Carrying a lower bound's operators from one molecule to another: 8 electrons in 7 orbitals of the triplet [CH]=C1[C]=N1 with its C1–C2 bond stretched to 2.25 Å

The triplet C₃HN (SMILES [CH]=C1[C]=N1, with its heavy atoms numbered from the left), with its C1–C2 bond stretched from 1.31 to 2.25 Å. Bond lengths in Å: C2–C3 1.47; C3–N 1.33; C2–N 1.35. We keep 8 electrons in 7 delocalized ROHF/6-31G orbitals of the triplet, named by their main parts, and freeze the other 18. Filled in the mean field: 1 = σ(C2–C3) − sp(N), 2 = σ(C2–C3) + sp(N), 3 = π(C2–C3–N). Half filled: 4 = sp(C1), 5 = p(C1). Empty: 6 = π*(C2–N), 7 = σ*(C2–C3).

Let a_p and b_p remove an up and a down electron from orbital p, and E_pq = a_p†a_q + b_p†b_q. Then H = Σ h_pq E_pq + ½ Σ (pq|rs) (E_pq E_rs − δ_qr E_ps) is defined by these rounded integrals, with h_pq = h_qp and (pq|rs) = (qp|rs) = (rs|pq). Any others are set to zero. That can drop small repulsion integrals, apart from their mean field, which we add to h. With that and the rounding, this H is only a model of the active space. Energies are in millihartree.
h11 = −3235, h22 = −3034, h33 = −2986, h44 = −2123, h55 = −1969, h66 = −2725, h77 = −2273, h12 = 60, h14 = −21, h17 = −93, h24 = −37, h27 = −52, h35 = 25, h36 = 96, h47 = 17, h56 = −63
(11|11) = 536, (11|22) = 451, (11|33) = 427, (11|44) = 199, (11|55) = 177, (11|66) = 452, (11|77) = 518, (22|22) = 556, (22|33) = 427, (22|44) = 179, (22|55) = 161, (22|66) = 423, (22|77) = 364, (33|33) = 455, (33|44) = 186, (33|55) = 168, (33|66) = 446, (33|77) = 403, (44|44) = 572, (44|55) = 505, (44|66) = 226, (44|77) = 205, (55|55) = 591, (55|66) = 204, (55|77) = 180, (66|66) = 526, (66|77) = 426, (77|77) = 596
(12|12) = 171, (13|13) = 28, (14|14) = 6, (16|16) = 37, (17|17) = 105, (23|23) = 36, (24|24) = 7, (26|26) = 31, (27|27) = 38, (36|36) = 120, (37|37) = 11, (45|45) = 47, (47|47) = 9, (67|67) = 18
(11|12) = 56, (11|14) = 21, (11|17) = 22, (11|24) = 22, (11|27) = 18, (11|35) = −7, (11|36) = 13, (11|47) = −15, (11|56) = 14, (22|12) = −116, (22|17) = 17, (22|24) = 28, (22|35) = −11, (22|36) = −79, (22|47) = −7, (22|56) = 16, (33|12) = −29, (33|14) = 10, (33|17) = 6, (33|24) = 20, (33|35) = −10, (33|36) = −42, (33|47) = −7, (33|56) = 16, (44|12) = 26, (44|14) = −16, (44|17) = 24, (44|24) = −31, (44|27) = 17, (44|35) = 9, (44|36) = 34, (44|47) = 31, (44|56) = −23, (55|12) = 24, (55|14) = −15, (55|17) = 22, (55|24) = −28, (55|27) = 15, (55|35) = 11, (55|36) = 31, (55|47) = 26, (55|56) = −31, (66|12) = 12, (66|17) = 70, (66|24) = 11, (66|27) = 43, (66|36) = 35, (66|47) = 6, (66|56) = 17, (77|12) = 123, (77|14) = 31, (77|17) = −18, (77|24) = 19, (77|36) = 46, (77|47) = −24, (77|56) = 12
(12|14) = 14, (12|17) = 17, (12|24) = −10, (12|27) = 22, (12|35) = 6, (12|36) = 100, (12|47) = −6, (13|16) = 6, (13|23) = −8, (13|26) = 25, (13|67) = 13, (14|17) = −11, (14|27) = −6, (16|23) = 30, (16|37) = 10, (16|46) = −7, (16|67) = 19, (17|24) = −8, (17|27) = 60, (17|36) = 47, (17|47) = 19, (23|26) = −19, (23|67) = 9, (24|27) = −6, (24|36) = −11, (26|67) = 10, (27|36) = 34, (27|47) = 11, (35|36) = 8, (36|47) = 8, (37|67) = 8

E₀ is the lowest energy of this finite-basis H for 8 electrons with total spin 1. ⟨H⟩ is linear in the moments γ_pq = ⟨E_pq⟩ and Γ(pq|rs) = ⟨E_pq E_rs⟩ − δ_qr γ_ps, the spin-free one- and two-electron reduced density matrices (RDMs). As H is real, we can take the state to be real, with γ_pq = γ_qp and Γ(pq|rs) = Γ(rs|pq) = Γ(qp|sr). Minimizing ⟨H⟩ over all values of the moments that meet a chosen set of necessary conditions is a semidefinite program, and gives a lower bound (the variational 2-RDM method, or bootstrap).

Our operators are the excitations E_pq, the triplet excitations M_pq = √6 b_p†a_q, the singlet pairs S_pq = b_q a_p + b_p a_q, the triplet pairs T_pq = √6 a_q a_p, the hole pairs S† and T†, and c_p = √2 a_p and c†. The square roots only clear fractions. Averaging a state over all directions of its spin leaves γ and Γ unchanged, so we always do so, for trial states too. Then γ and Γ determine the averages of our operators' products.

The N-representability conditions that we impose are:
- Sum rules, two for the number of electrons and one for the total spin: Σ γ_pp = 8, Σ_r Γ(pq|rr) = 7γ_pq and Σ Γ(pq|qp) = −20.
- Box bounds: 0 ≤ γ_pp ≤ 2, 0 ≤ Γ(pp|qq) ≤ 4, and any other γ is within ±1 and Γ within ±2.
- ⟨A†A⟩ ≥ 0 for each single operator A above.
- The square O†O has ⟨O†O⟩ ≥ 0 for every real combination O of the operators in a chosen basis, so that their moment matrix ⟨A†B⟩ is positive semidefinite. It has a block for each type of operator, and the constant 1 counts as type E. Complete blocks give the P (S, T), Q (S†, T†) and G (E, M) conditions.

This H is small enough to diagonalize, so we do that first. To make a trial state, we take the main kets of the exact lowest state, and optimize and round their amplitudes. This trial state, which we don't normalize, gives an upper bound. In its kets, pq creates the singlet pair a_p†b_q† + a_q†b_p†, pp creates a_p†b_p†, and a lone p creates a_p†.
ψ = 200|11 22 33 4 5⟩ − 28|11 22 66 4 5⟩ − 12|22 33 77 4 5⟩ + 7|12 33 77 4 5⟩ + 6|11 22 36 4 5⟩ − 6|17 22 36 4 5⟩ − 5|11 27 36 4 5⟩ − 5|11 33 66 4 5⟩ − 5|11 33 77 4 5⟩ − 5|22 33 66 4 5⟩ + 3|11 22 55 4 6⟩ + 2|11 27 66 4 5⟩ + 2|11 33 77 2 5⟩ − 2|11 36 44 2 5⟩ − 2|16 22 37 4 5⟩ − 2|17 22 33 4 5⟩ + 2|17 22 66 4 5⟩ + 2|22 33 44 5 7⟩ + 2|22 33 77 1 5⟩ + 2|22 66 77 4 5⟩ + |11 22 36 5 7⟩ + |11 66 77 4 5⟩ − |12 33 44 5 7⟩ − |12 66 77 4 5⟩
Its energy is U ≈ −13758.185, and its correlation energy, counted from its first ket, is 38. The orbitals hold 1.99, 1.99, 1.95, 1.00, 1.00, 0.05 and 0.02 electrons. By the gap we mean U minus the lower bound, and by a gain or loss a rise or fall of the lower bound. We also solve with complete blocks beforehand, and use that bound and E₀ to judge our progress and decide when to stop.

We start from the 127 operators that come nearest to annihilating ψ, and add 5 by a quick search that, after each solve, takes the candidate with the highest estimated gain per operator. That gives this basis:
Block E: all but E11, E22, E33, E41, E42, E43, E51, E52, E53, E61, E62, E64, E65, E73, E74 and E75
Block M: all but M41, M42, M43, M44, M45, M51, M52, M53, M54, M55, M61, M62, M63, M64, M65, M71, M72, M73, M74 and M75
Block S: all but S11, S12, S13, S14, S15, S22, S23, S24, S25, S33, S34 and S35
Block S†: all but S46†, S47†, S56†, S57†, S67† and S77†
Block T: T16, T17, T26, T27, T36, T37, T46, T47, T56, T57, T67
Block T†: all but T45†, T46†, T47†, T56†, T57† and T67†
Block c: c6, c7
Block c†: c1†, c2†, c3†
The bound is then −13847.4.

At each step we look for single operators or small groups that would rule out the current minimizer, and shortlist them, mainly by cheap estimates that use ψ. We try each candidate by solving again, and keep the one that raises the bound most per operator. Those that we show or work through are picked afterwards: the winner, and a sample that favours large gains and violations. Choices are made before rounding, and ties or very near ties are broken arbitrarily. Gains, losses and computed bounds follow from the rounded gaps, so a very small gain or loss shows as zero. Moments, matrix entries, weights and other diagnostics are each rounded from unrounded values, so they can disagree in the last digits, or show as zero when small. Numbers are computed in floating point unless they are called proved. Proved bounds are rounded outwards, and the windows between them come from the printed numbers, as do percentages. By the minimizer we mean the optimal moments, taken near their analytic centre if they aren't unique.

In tables, O combines the new operators, and perhaps some already in the basis, so that its square has a negative average at the minimizer.

Steps 1 to 11, showing only what we keep:
step | gap | add | O | ⟨O†O⟩ | in ψ | gain
1 | 89.2 | E73 | E16 + 0.6 E73 | −1.7 | 0.72 | 58.3
2 | 30.9 | M71 | M17 + 0.7 M47 − 0.2 M71 | −0.21 | 0.14 | 7.4
3 | 23.51 | S77† | S24† + 0.9 S11† + 0.2 S77† | −0.14 | 0.085 | 3.91
4 | 19.60 | M63 | M35 + 0.8 M36 − 0.3 M63 | −0.32 | 0.26 | 3.42
5 | 16.18 | E33 | E44 − 0.6 E66 − 0.5 E33 + 0.4 E77 | −0.018 | 0.0077 | 1.71
6 | 14.47 | M72 | M24 − 0.8 M17 − 0.7 M47 + 0.1 M71 + 0.1 M72 | −0.048 | 0.068 | 1.57
7 | 12.90 | E11 | E55 − 0.5 E11 − 0.5 E77 | −0.0090 | 0.0029 | 1.09
8 | 11.81 | E53 | E27 − 0.6 E36 − 0.2 E53 | −0.033 | 0.040 | 0.92
9 | 10.89 | E74 | E17 + 0.7 E35 + 0.1 E74 + 0.06 E63 + 0.05 E71 | −0.010 | 0.023 | 0.99
10 | 9.90 | S47† | S11† + 0.7 S12† − 0.4 S33† − 0.2 S47† + 0.1 S77† | −0.051 | 0.035 | 1.04
11 | 8.86 | E42 | E36 − 0.2 E42 + 0.14 E63 | −0.013 | 0.047 | 1.23

With 11 operators added, the gap is 7.63. We stop here, and accept this gap against the 4.08 that complete blocks would leave. We try removing each operator in turn, and drop 43 that add little. We keep these, with a gap of 8.24:
Block E: all but E22, E41, E43, E51, E52, E54, E57, E61, E62, E64, E65 and E75
Block M: all but M15, M41, M42, M43, M44, M45, M51, M52, M53, M54, M55, M56, M57, M61, M62, M64, M65, M73, M74 and M75
Block S: S46, S57
Block S†: all but S15†, S25†, S46†, S56†, S57† and S67†
Block T: T17, T27, T47
Block T†: T13†, T16†, T17†, T23†, T26†, T36†

The dual solution is a certificate: it writes ⟨H⟩ as the bound plus nonnegative terms, such as weighted squares. A term's slack is its value in ψ, so the slacks add up to the gap and show where the bound, or ψ, falls short. In a tight certificate, an operator's square can therefore have a large weight only if the operator nearly annihilates ψ. A certificate's split into squares isn't unique, so squares that we quote in different places can come from different splits.

The sum-of-squares certificate for the conditions that we chose, rounded to rational numbers and verified in exact arithmetic, proves E₀ ≥ −13766.43. These are some of its main squares:
weight | operator | slack
249 | E17 + 0.57 E27 + 0.32 E66 − 0.46 + … | 0.9
175 | E36 + 0.38 E77 + 0.29 E11 − 0.81 + … | 0.6
68 | S11† + 0.81 S22† + 0.3 S33† − 0.22 S14† + … | 0.8
31 | M36 + 0.52 M33 + 0.34 M22 + 0.3 M11 + … | 0.1
Since E17 puts an electron into the nearly full σ(C2–C3) − sp(N), it nearly annihilates ψ, and its square averages to only 0.015 there.
Since E36 puts an electron into the nearly full π(C2–C3–N), it nearly annihilates ψ, and its square averages to only 0.053 there.

With the trial state, we have proved −13766.43 ≤ E₀ ≤ −13758.18, a window of 8.25, or 22% of ψ's correlation energy. Our earlier diagonalization gave E₀ ≈ −13758.81, so the lower bound is off by 7.62 and the upper by 0.63.

The next molecule: The triplet C₄H₆BN (SMILES BC1CN=C1[CH], with its heavy atoms numbered from the left). Bond lengths in Å: C3–N 1.45; N–C5 1.33; C5–C6 1.31. We keep 8 electrons in 7 delocalized ROHF/6-31G orbitals of the triplet, named by their main parts, and freeze the other 34. Filled in the mean field: 1 = σ(C3–N) + sp(N), 2 = σ(C3–N) − sp(N), 3 = π(N–C5–C6). Half filled: 4 = p(N) − p(C6), 5 = sp(C6). Empty: 6 = π*(N–C5–C6), 7 = σ*(C3–N). We choose molecules whose active orbitals, when localized, have the same pattern of σ and π bonds, if any. We number each one's orbitals to match the last as well as we can, by their integrals and mean-field density, and carry each operator over by those numbers. H now has these integrals:
h11 = −3858, h22 = −3509, h33 = −2728, h44 = −3075, h55 = −2209, h66 = −2366, h77 = −2671, h12 = 55, h15 = 4, h17 = 501, h23 = −26, h24 = 1, h25 = 20, h27 = 187, h34 = −427, h35 = 1, h36 = 26, h46 = −381, h57 = −19
(11|11) = 728, (11|22) = 557, (11|33) = 288, (11|44) = 470, (11|55) = 186, (11|66) = 299, (11|77) = 646, (22|22) = 687, (22|33) = 306, (22|44) = 486, (22|55) = 208, (22|66) = 315, (22|77) = 510, (33|33) = 427, (33|44) = 343, (33|55) = 361, (33|66) = 441, (33|77) = 277, (44|44) = 470, (44|55) = 280, (44|66) = 356, (44|77) = 426, (55|55) = 568, (55|66) = 393, (55|77) = 186, (66|66) = 476, (66|77) = 285, (77|77) = 651
(12|12) = 79, (13|13) = 9, (14|14) = 52, (16|16) = 12, (17|17) = 144, (24|24) = 38, (26|26) = 9, (27|27) = 64, (34|34) = 85, (35|35) = 13, (36|36) = 108, (45|45) = 10, (46|46) = 87, (47|47) = 19, (56|56) = 18
(11|12) = 29, (11|17) = −98, (11|23) = 8, (11|25) = −12, (11|27) = 18, (11|34) = 124, (11|46) = 129, (11|57) = 10, (22|12) = −69, (22|17) = −103, (22|23) = 10, (22|25) = −11, (22|27) = −69, (22|34) = 124, (22|46) = 129, (33|17) = −36, (33|27) = −26, (33|34) = −23, (33|36) = −48, (33|46) = −17, (44|12) = −28, (44|17) = −101, (44|27) = −42, (44|34) = 79, (44|36) = 18, (44|46) = 80, (55|17) = −14, (55|25) = 14, (55|27) = −18, (55|34) = −89, (55|36) = 61, (55|46) = −93, (55|57) = −15, (66|17) = −42, (66|27) = −26, (66|34) = −30, (66|36) = −42, (66|46) = −25, (77|12) = 56, (77|17) = −33, (77|25) = −8, (77|27) = 25, (77|34) = 107, (77|36) = −9, (77|46) = 109, (77|57) = 11
(12|17) = 43, (12|27) = 23, (12|34) = −10, (12|36) = −11, (12|46) = −15, (13|14) = 21, (13|16) = 9, (13|24) = −10, (13|47) = −10, (14|16) = 24, (14|23) = −9, (14|24) = −26, (14|26) = −13, (14|37) = −9, (14|47) = −26, (14|67) = −13, (16|24) = −13, (16|47) = −12, (17|27) = 56, (17|34) = −37, (17|36) = −10, (17|46) = −43, (23|24) = 15, (24|26) = 18, (27|34) = −13, (27|46) = −12, (34|36) = −22, (34|46) = 81, (35|45) = −10, (35|56) = 13, (36|46) = −28, (45|56) = −12, (47|67) = 9

As before, we first diagonalize H, solve with complete blocks, and make a trial state:
ψ = 200|11 22 33 4 5⟩ + 37|11 22 46 3 5⟩ − 27|11 22 66 4 5⟩ + 22|11 22 36 4 5⟩ − 18|11 22 44 3 5⟩ + 17|11 22 33 5 6⟩ − 14|22 33 77 4 5⟩ − 8|11 33 77 4 5⟩ − 7|11 22 56 3 4⟩ + 7|12 33 77 4 5⟩ − 5|11 22 66 3 5⟩ − 5|17 22 33 5 6⟩ − 5|22 33 47 1 5⟩ + 4|11 22 44 5 6⟩ − 3|11 33 44 5 6⟩ − 3|22 34 77 5 6⟩ − 2|12 33 44 5 6⟩ − 2|13 22 44 5 7⟩ − 2|16 22 33 5 7⟩ − 2|17 22 33 4 5⟩ − 2|17 22 44 3 5⟩ − 2|22 33 44 5 6⟩ + 2|22 66 77 4 5⟩ + |12 46 77 3 5⟩ + |17 22 36 4 5⟩ + |22 36 77 4 5⟩
Its energy is U ≈ −15076.814, and its correlation energy, counted from its first ket, is 63. The orbitals hold 1.99, 1.99, 1.90, 1.00, 1.00, 0.10 and 0.02 electrons.

With the same 100 operators, the bound is −15834 and the gap is 757. This is what removing some of them would lose, for the last H and for this one:
operator | loss before | loss now
E12 | 1.04 | 3
E16 | 0.67 | 60
E35 | 2.99 | 3
E37 | 0.65 | 3
E46 | 0.82 | 1083
E53 | 2.25 | 50
E66 | 3.34 | 251
M11 | 1.53 | 1
M16 | 0.06 | 1
S36† | 0.66 | 7

Step 1. The gap is 757. We try 29 candidates, and show 10.
The off-diagonal moments that lower the minimizer's energy most, relative to ψ, are γ46 = 0.31 (−0.11 in ψ; coefficient −762 in ⟨H⟩, counting every term with this moment), Γ(34|46) = −2 (−0.31 in ψ; coefficient 162 in ⟨H⟩) and Γ(14|16) = −2 (−0.01 in ψ; coefficient 48 in ⟨H⟩).
add | O | ⟨O†O⟩ | in ψ | gain
E41 | E16 + 0.8 E41 | −2.4 | 0.62 | 146
E54 | E54 − E56 | −4.6 | 0.10 | 68
E64 | E34 + 0.8 E64 | −2.5 | 0.26 | 329
M41 | M16 − 0.8 M41 | −7.3 | 1.9 | 128
M42 | M16 + 0.7 M42 | −4.1 | 1.4 | 51
M57 | M57 − M77 | −12 | <0.1 | 117
M75 | M77 − 0.8 M75 | −12 | 1.9 | 80
S45, S56 | S45 − S56 | −4.7 | 0.10 | 55
S55 | S55 − S57 | −7.7 | 0.01 | 99
S46† | S11† + 0.9 S46† | −6.3 | 0.80 | 412
We keep S46†, which puts a singlet pair into p(N) − p(C6) and π*(N–C5–C6). To see why S34† and S46† go together, note that S34†|11 22 46 3 5⟩ = −S46†|11 22 33 4 5⟩ and S34†|11 22 36 4 5⟩ = −S46†|11 22 33 4 5⟩. In ψ, |11 22 46 3 5⟩, |11 22 36 4 5⟩ and |11 22 33 4 5⟩ have amplitudes 37, 22 and 200, so they cancel in S34† + 0.29 S46†. Its square averages to 0.0049 in ψ, against 0.10 for S34† alone. The new certificate has S46† in the square of S34† + 0.66 S46† + 0.21 S44† − 0.16 S12† + …, with weight 122, and its cross terms with S46† supply all of the coefficient 162 of Γ(34|46) in ⟨H⟩.

Step 2. The gap is 345. We try 30 candidates, and show 10.
Terms with most slack, taking at most one from each block: 50(2 − Γ(55|57)) has 100; the square of S44† − 0.67 S36† + 0.61 S66† + 0.57 S33† + … with weight 37 has 50; 24(2 − Γ(45|56)) has 46.
Off the diagonal, the energy is lowered most by Γ(34|46) = −0.90 (−0.31 in ψ; coefficient 162 in ⟨H⟩), γ46 = −0.02 (−0.11 in ψ; coefficient −762 in ⟨H⟩), γ34 = 0.19 (0.11 in ψ; coefficient −854 in ⟨H⟩) and Γ(46|46) = −0.77 (0.00 in ψ; coefficient 87 in ⟨H⟩).
add | O | ⟨O†O⟩ | in ψ | gain
E57 | E57 − 0.8 E55 + 0.5 E11 | −5.9 | 0.05 | 162
E65 | E45 − 0.9 E65 | −2.5 | 0.62 | 50
E75 | E55 − E75 − 0.6 E11 | −4.4 | 1.0 | 136
M57 | M57 − M77 | −12 | <0.1 | 108
M75 | M77 − 0.8 M75 | −11 | 1.9 | 75
S45, S47 | S45 − S47 | −2.1 | 0.04 | 17
S45, S56 | S45 − S56 | −4.2 | 0.10 | 49
S55 | S57 − 0.9 S55 | −6.5 | 0.01 | 98
S57† | S57† + 0.8 S77† | −6.1 | 3.5 | 60
T45 | T47 − 0.8 T45 | −3.6 | 1.3 | 15
We keep E57, which moves an electron from σ*(C3–N) to sp(C6). The new certificate has E57 in the square of E57 − 0.41 E25 − 0.35 E55 + 0.27 E77 + …, with weight 42, and its cross terms with E57 supply all of the coefficient −30 of Γ(55|57) in ⟨H⟩.

Step 3. The gap is 182.5. We try 29 candidates, and show 7.
Off the diagonal, the energy is lowered most by Γ(34|46) = −0.95 (−0.31 in ψ; coefficient 162 in ⟨H⟩), γ34 = 0.21 (0.11 in ψ; coefficient −854 in ⟨H⟩), Γ(46|46) = −0.78 (0.00 in ψ; coefficient 87 in ⟨H⟩) and γ46 = −0.03 (−0.11 in ψ; coefficient −762 in ⟨H⟩).
add | O | ⟨O†O⟩ | in ψ | gain
E54 | E54 − E56 | −3.9 | 0.10 | 48.1
E64 | E17 − 0.9 E64 − 0.8 E34 | −1.5 | 0.41 | 82.5
M55 | M46 + 0.8 M55 | −4.9 | 1.9 | 43.8
M64 | M46 − 0.8 M64 | −2.4 | 1.9 | 43.6
S45, S56 | S45 − S56 | −4.2 | 0.10 | 50.0
S56† | S45† − 0.9 S56† | −3.5 | 0.62 | 50.9
S67† | S14† − 0.4 S67† | −0.34 | 0.28 | 10.2
We keep E64, which moves an electron from p(N) − p(C6) to π*(N–C5–C6). The new certificate has E64 in the square of E55 − 0.71 E34 − 0.33 E64 − 2.46 + …, with weight 238, and its cross terms with E64 supply 113 of the coefficient 162 of Γ(34|46) in ⟨H⟩.

Step 4. The gap is 100.0. We try 29 candidates, and show 9.
Terms with most slack: 24(2 − Γ(45|56)) has 46; the square of E55 − 0.69 E34 + 0.67 E66 − 2.54 + … with weight 247 has 15.
Off the diagonal, the energy is lowered most by Γ(45|56) = 2 (0.09 in ψ; coefficient −24 in ⟨H⟩), Γ(22|34) = 0.04 (0.22 in ψ; coefficient 248 in ⟨H⟩), Γ(11|34) = 0.05 (0.22 in ψ; coefficient 248 in ⟨H⟩) and Γ(34|46) = −0.45 (−0.31 in ψ; coefficient 162 in ⟨H⟩).
add | O | ⟨O†O⟩ | in ψ | gain
E41 | E37 − E47 + 0.3 E41 | −0.071 | 0.079 | 1.5
E54 | E54 − E56 | −3.7 | 0.10 | 45.5
E65 | E45 − 0.8 E65 | −2.6 | 0.48 | 45.2
M55 | M46 + 0.7 M55 | −3.8 | 1.5 | 37.1
S33, S55, S66 | S55 + S66 + 0.2 S33 | −0.62 | 0.020 | 1.3
S45, S56 | S45 − S56 | −3.8 | 0.10 | 44.7
S55, S66 | S55 + 0.8 S66 | −0.41 | 0.044 | 0.9
S56† | S45† − 0.8 S56† | −2.6 | 0.48 | 46.1
T34†, T46† | T34† + 0.2 T46† | −0.17 | 0.068 | 5.3
We keep S56†, which puts a singlet pair into sp(C6) and π*(N–C5–C6). Note that S45†|11 22 33 5 6⟩ = S56†|11 22 33 4 5⟩. These kets have amplitudes 17 and 200 in ψ, so they cancel in S45† − 0.085 S56†. Its square averages to 0.020 in ψ, against 0.029 for S45† alone. The new certificate has S56† in the square of S45† − 0.22 S35† − 0.2 S56† + 0.07 S16† + …, with weight 61, and its cross terms with S56† supply all of the coefficient −24 of Γ(45|56) in ⟨H⟩.

Steps 5 to 7, showing only what we keep:
step | gap | add | O | ⟨O†O⟩ | in ψ | gain
5 | 53.9 | E43 | E46 + 0.4 E43 | −0.27 | 0.020 | 28.2
6 | 25.70 | M44 | M36 − 0.6 M17 − 0.2 M44 − 0.2 M63 | −0.11 | 0.075 | 3.16
7 | 22.54 | M64 | M17 − 0.6 M46 + 0.2 M64 − 0.1 M71 | −0.061 | 0.15 | 2.13

With 7 operators added, the gap is 20.41. We stop here, and accept this gap against the 12.12 that complete blocks would leave. We try removing each operator in turn, and drop 33 that add little. We keep these, with a gap of 21.98:
Block E: all but E21, E22, E23, E26, E32, E41, E42, E51, E52, E54, E61, E62, E65, E73 and E75
Block M: M11, M12, M17, M21, M22, M27, M33, M34, M36, M44, M46, M63, M64, M66, M71, M72, M77
Block S†: all but S15†, S17†, S25†, S27†, S57† and S67†

The sum-of-squares certificate for the conditions that we chose, rounded to rational numbers and verified in exact arithmetic, proves E₀ ≥ −15098.80. These are some of its main squares:
weight | operator | slack
329 | E17 + 0.38 E27 + 0.24 E55 − 1.02 + … | 1.2
226 | E55 + 0.76 E66 + 0.72 E33 − 2.24 + … | 1.3
129 | E36 − 0.55 E66 − 0.51 E33 + 1.02 + … | 1.0
47 | M36 − 0.2 M21 − 0.16 M44 − 0.16 M63 + … | 1.1
The sum E33 + E66 counts the electrons in π(N–C5–C6) and π*(N–C5–C6) together, and that number fluctuates much less than its parts: its variance is 0.017 in ψ, against 0.12 for E66 alone.

With the trial state, we have proved −15098.80 ≤ E₀ ≤ −15076.81, a window of 21.99, or 35% of ψ's correlation energy. Our earlier diagonalization gave E₀ ≈ −15078.46, so the lower bound is off by 20.34 and the upper by 1.65.

Here is a summary, with the gap that each H has if we give it the final basis, or complete blocks:
molecule | gap at first | added | dropped | kept | gap then | with the final basis | with complete blocks
1 | 89.2 | 11 | 43 | 100 | 8.24 | 124.2 | 4.08
2 | 757 | 7 | 33 | 74 | 21.98 | 21.98 | 12.12